Pair creation of bosons on a triangle

The a are boson annihilation operators. Enclose the lowest eigenvalue E₀ of
  (a) H = 7a₁†a₁ + 14a₂†a₂ + 7a₃†a₃ + (2a₁a₂ + 4a₁a₃ + 2a₂a₃ + h.c.)
  (b) H = 6a₁†a₁ + 6a₂†a₂ + 6a₃†a₃ + (a₁a₂ + a₁a₃ + a₂a₃ + h.c.)
  (c) H = 7a₁†a₁ + 7a₂†a₂ + 7a₃†a₃ + (a₁a₂ + a₁a₃ + a₂a₃ + h.c.)
  (d) H = 5a₁†a₁ + 5a₂†a₂ + 5a₃†a₃ + (2a₁a₂ + 2a₁a₃ + 2a₂a₃ + h.c.)

Bounds are rounded outwards (lower ones down, upper ones up). Percentages come from the rounded numbers as printed.

(a) Write |A|² for A†A, and share each pair term between the squares of its two sites:
  |10a₁ + a₂† + 4a₃†|² = 17 + 100a₁†a₁ + a₂†a₂ + 16a₃†a₃ + (10a₁a₂ + 40a₁a₃ + 4a₃†a₂ + h.c.)
  |3a₁† + 26a₂ + 3a₃†|² = 18 + 9a₁†a₁ + 676a₂†a₂ + 9a₃†a₃ + (78a₁a₂ + 9a₃†a₁ + 78a₂a₃ + h.c.)
  |4a₁† + a₂† + 10a₃|² = 17 + 16a₁†a₁ + a₂†a₂ + 100a₃†a₃ + (4a₂†a₁ + 40a₁a₃ + 10a₂a₃ + h.c.)
Subtracting these from H with weights 1/20, 1/52, 1/20 leaves R, where
  260R = −532 + 267a₁†a₁ + 234a₂†a₂ + 267a₃†a₃ − (52a₂†a₁ + 45a₃†a₁ + 52a₃†a₂ + h.c.).
Its quadratic part is diagonally dominant, hence nonnegative, so E₀ ≥ −133/65 ≥ −2.0462.

For an upper bound, take (11 − a₁†a₂† − 3a₁†a₃† − a₂†a₃†)|0⟩. With amplitudes v₀ and vᵢⱼ, pair couplings g and frequencies ω, the energy is 2v₀Σ gᵢⱼvᵢⱼ + Σ (ωᵢ + ωⱼ)vᵢⱼ² over the squared norm. So ⟨H⟩ = [22·(−16) + 21 + 14·9 + 21]/132 = −46/33 ≤ −1.3939.

Hence −2.0462 ≤ E₀ ≤ −1.3939, a gap of 47% of the trial energy's depth below the vacuum (at 0). Numerically (uncertified) E₀ ≈ −1.7215, so the upper bound has 50% of the slack.

(b) Take
  |10a₁ + a₂† + a₃†|² = 2 + 100a₁†a₁ + a₂†a₂ + a₃†a₃ + (10a₁a₂ + 10a₁a₃ + a₃†a₂ + h.c.)
  |a₁† + 10a₂ + a₃†|² = 2 + a₁†a₁ + 100a₂†a₂ + a₃†a₃ + (10a₁a₂ + a₃†a₁ + 10a₂a₃ + h.c.)
  |a₁† + a₂† + 10a₃|² = 2 + a₁†a₁ + a₂†a₂ + 100a₃†a₃ + (a₂†a₁ + 10a₁a₃ + 10a₂a₃ + h.c.)
Subtracting these from H with weights 1/20, 1/20, 1/20 leaves R, where
  20R = −6 + 18a₁†a₁ + 18a₂†a₂ + 18a₃†a₃ − (a₂†a₁ + a₃†a₁ + a₃†a₂ + h.c.).
Its quadratic part is diagonally dominant, hence nonnegative, so E₀ ≥ −3/10 = −0.3.

For an upper bound, take (11 − a₁†a₂† − a₁†a₃† − a₂†a₃†)|0⟩. So ⟨H⟩ = [22·(−3) + 12 + 12 + 12]/124 = −15/62 ≤ −0.2419.

Hence −0.3 ≤ E₀ ≤ −0.2419, a gap of 24% of the trial energy's depth below the vacuum (at 0). Numerically E₀ ≈ −0.2555, so the lower bound has 77% of the slack.

(c) Take
  |12a₁ + a₂† + a₃†|² = 2 + 144a₁†a₁ + a₂†a₂ + a₃†a₃ + (12a₁a₂ + 12a₁a₃ + a₃†a₂ + h.c.)
  |a₁† + 12a₂ + a₃†|² = 2 + a₁†a₁ + 144a₂†a₂ + a₃†a₃ + (12a₁a₂ + a₃†a₁ + 12a₂a₃ + h.c.)
  |a₁† + a₂† + 12a₃|² = 2 + a₁†a₁ + a₂†a₂ + 144a₃†a₃ + (a₂†a₁ + 12a₁a₃ + 12a₂a₃ + h.c.)
Subtracting these from H with weights 1/24, 1/24, 1/24 leaves R, where
  24R = −6 + 22a₁†a₁ + 22a₂†a₂ + 22a₃†a₃ − (a₂†a₁ + a₃†a₁ + a₃†a₂ + h.c.).
Its quadratic part is diagonally dominant, hence nonnegative, so E₀ ≥ −1/4 = −0.25.

For an upper bound, take (13 − a₁†a₂† − a₁†a₃† − a₂†a₃†)|0⟩. So ⟨H⟩ = [26·(−3) + 14 + 14 + 14]/172 = −9/43 ≤ −0.2093.

Hence −0.25 ≤ E₀ ≤ −0.2093, a gap of 19% of the trial energy's depth below the vacuum (at 0). Numerically E₀ ≈ −0.2177, so the lower bound has 79% of the slack.

(d) Take
  |4a₁ + a₂† + a₃†|² = 2 + 16a₁†a₁ + a₂†a₂ + a₃†a₃ + (4a₁a₂ + 4a₁a₃ + a₃†a₂ + h.c.)
  |a₁† + 4a₂ + a₃†|² = 2 + a₁†a₁ + 16a₂†a₂ + a₃†a₃ + (4a₁a₂ + a₃†a₁ + 4a₂a₃ + h.c.)
  |a₁† + a₂† + 4a₃|² = 2 + a₁†a₁ + a₂†a₂ + 16a₃†a₃ + (a₂†a₁ + 4a₁a₃ + 4a₂a₃ + h.c.)
Subtracting these from H with weights 1/4, 1/4, 1/4 leaves R, where
  4R = −6 + 2a₁†a₁ + 2a₂†a₂ + 2a₃†a₃ − (a₂†a₁ + a₃†a₁ + a₃†a₂ + h.c.).
Its quadratic part is diagonally dominant, hence nonnegative, so E₀ ≥ −3/2 = −1.5.

For an upper bound, take (11 − 2a₁†a₂† − 2a₁†a₃† − 2a₂†a₃†)|0⟩. So ⟨H⟩ = [22·(−12) + 10·4 + 10·4 + 10·4]/133 = −144/133 ≤ −1.0827.

Hence −1.5 ≤ E₀ ≤ −1.0827, a gap of 39% of the trial energy's depth below the vacuum (at 0). Numerically E₀ ≈ −1.4174, so the upper bound has 80% of the slack.